Temple and Schur bounds for Ni₄ as a butterfly

All 4 sites are Ni²⁺ (s = 1). H = Σ J Sᵢ·Sⱼ over 5 bonds (model values, cm⁻¹):
J = 12 on 1–3
J = 10 on 1–2, 1–4, 2–3, 2–4
Bound E(S), the lowest energy of total spin S, and find the ground state's spin.

Bounds are rounded outwards (lower ones down, upper ones up), and the squared elements w and the terms of Schur's sum are rounded up. Errors and differences come from the printed numbers.

With S(…) summing spins, H is H₀ = 10 S₁·S(3,4) + 10 S(1,3,4)·S₂ plus V = 2 S₁·S₃. If S(3,4) and S(1,3,4) have spins a and b, H₀ has Kambe's levels ε = −5 a(a+1) + 5 S(S+1) − 20. Also 2 S₁·S₃ ≥ −2×1×(1 + 1) = −4.

By Weyl, a sector's nth level is at least its nth ε − 4; ρ is this bound for n = 2. Its first Kambe state has ⟨H⟩ = η ≥ E, where each bond of V adds J × projection factors × the dot product of the groups it joins. V's squared elements w to other states follow from 6j symbols, and only nonzero ones are listed. Temple gives E ≥ η − Σw/(ρ − η) if η < ρ. The Schur complement gives E ≥ L if L < ρ and Σ w/(ε − 4 − L) ≤ η − L.

S = 0, 3 multiplets: (a, b) = (2, 1) at ε = −50, (1, 1) at −30, (0, 1) at −20.
  η = −50 + 2×(1/2)×(−3) = −53, and ρ = −34.
  To (1, 1) at −30: w = 2²×5/12 < 1.667
  Temple: E ≥ −53 − 1.667/19 ≥ −53.0878.
  Schur: L = −53.0874 works, as 1.667/19.0874 ≤ 0.08734 ≤ 0.0874.

S = 1, 6 multiplets: (a, b) = (2, 1) at ε = −40, (2, 2) at −40, (1, 0) at −20, (1, 1) at −20, …
  η = −40 + 2×(1/2)×(−3) = −43. The lowest ε is degenerate, so Weyl's E ≥ −44 stands.

Diagonalization certifies −53.076053 ≤ E(0) ≤ −53.076052. Errors from that upper end, relative to η − E ≈ −53 + 53.076052 = 0.076052, with Schur and Ritz keeping the lowest Kambe states exactly:
  Weyl: ≥ −54 (1215%)
  Temple: ≥ −53.0878 (15%)
  1 state: ≥ −53.0874 (15%), ≤ −53 (100%)
  2 states: ≥ −53.076129 (0.10%), ≤ −53.07549 (0.74%)
Second-order perturbation theory, −53 − 1.667/20 ≈ −53.0834, is too low by 9.7% of η − E.

For other spins Weyl gives E(2) ≥ −24 from (2, 1), E(3) ≥ 6 from (2, 2), E(4) ≥ 46 from (2, 3). So S = 0 is lowest, by between −44 + 53.076052 = 9.076052 and −43 + 53.076053 = 10.076053 cm⁻¹.